The best order of 4 unequal inverse-square repellers in a linear harmonic trap

4 classical particles move on the x axis: 1 of kind A (charge q = 1, trap energy x²), 2 of kind B (charge q = 1, trap energy 1.5x²) and 1 of kind C (charge q = 2, trap energy 2x²). A pair at distance r adds qq′/r². Find the order in the ground state, and enclose its energy E₀.

Bounds, including the cost of other orders, are rounded outwards (lower ones down, upper ones up), and the closest rival's energy down and its slack up. Percentages come from the printed bounds.

Clusters first. Write each trap energy as kx²/2. The k total 12, so Lagrange's identity bounds the trap energy below by Σ_pairs kk′r²/24, and each pair can be minimized alone.
pair | number | energy | best r | minimum
AB | 2 | (1/4)r² + 1/r² | 1.414 | 1.0000
AC | 1 | (1/3)r² + 2/r² | 1.565 | 1.6330
BB | 1 | (3/8)r² + 1/r² | 1.278 | 1.2247
BC | 2 | (1/2)r² + 2/r² | 1.414 | 2.0000
So E₀ ≥ 8.85. The sum of a triple's three such pair energies has the minimum (certified as below) ABB 3.821 (×1), ABC 5.374 (×2), BBC 6.277 (×1). Each pair lies in 2 triples, and dividing the total by 2 gives E₀ ≥ 10.42.

In a fixed order each pair energy is convex in x′ − x, so it lies above its tangent at trial positions, a constant force 2qq′/r³. The particles then decouple. With G the net force on one from the others, minimizing kx²/2 − Gx gives E ≥ E_trial − Σ (kx − G)²/(2k) for that whole order. Take ABBC at −1.57, −0.65, 0.15, 1.17. For each later particle, a row gives the distance, the pair energy and the force on that particle.
A₁ | 0.92, 1.18147, 2.5684 | 1.72, 0.33802, 0.393 | 2.74, 0.2664, 0.1945
B₂ | 0.8, 1.5625, 3.9063 | 1.82, 0.60379, 0.6635
B₃ | 1.02, 1.92234, 3.7693
particle | G | kx | slack
A₁ | −3.1559 | −3.14 | 6.320×10⁻⁵
B₂ | −2.0014 | −1.95 | 0.0004403
B₃ | 0.53 | 0.45 | 0.001067
C₄ | 4.6273 | 4.68 | 0.0003472
The rows' pair energies sum to 1.78589 + 2.16629 + 1.92234, and the trap adds 5.87020. The minimum for ABBC is therefore in [11.7428, 11.7448].

trial for ABBC | lower | upper | gap/E₀
equal spacing 0.9 from −1.55, matched to the equilibrium | 9.5 | 12.0 | 21%
equilibrium rounded to 0.1 | 11.46 | 11.80 | 2.9%
equilibrium rounded to 0.01 | 11.7428 | 11.7448 | 0.017%
equilibrium rounded to 0.001 | 11.744497 | 11.744514 | 0.00014%
Measured from the final upper bound, the cluster bounds leave 25% and 11%.

The closest rival, ACBB, taken at −1.62, −0.52, 0.46, 1.31, has the unbalanced forces −0.067, 0.183, −0.164, 0.059, so it can't go below its energy less its slack, 12.121 − 0.011 = 12.11. Certifying all 6 orders (up to reflection) at their equilibria, in interval arithmetic, took under 0.01 s.
rank | order | spacings | E, at least
1 | ABBC | 0.92, 0.80, 1.02 | 11.744511
2 | ACBB | 1.11, 0.97, 0.85 | 12.120
3 | ABCB | 0.92, 0.98, 1.03 | 12.153
4 | BABC | 0.83, 0.79, 1.01 | 12.662
5 | BBAC | 0.84, 0.78, 0.99 | 12.78
6 | BACB | 0.83, 0.96, 1.02 | 13.09
The first equilibrium's energy is at most 11.744512. So 11.744511 ≤ E₀ ≤ 11.744512, and the ground state is ABBC. Any inequivalent order costs at least 0.37 more, about 3.2% of E₀.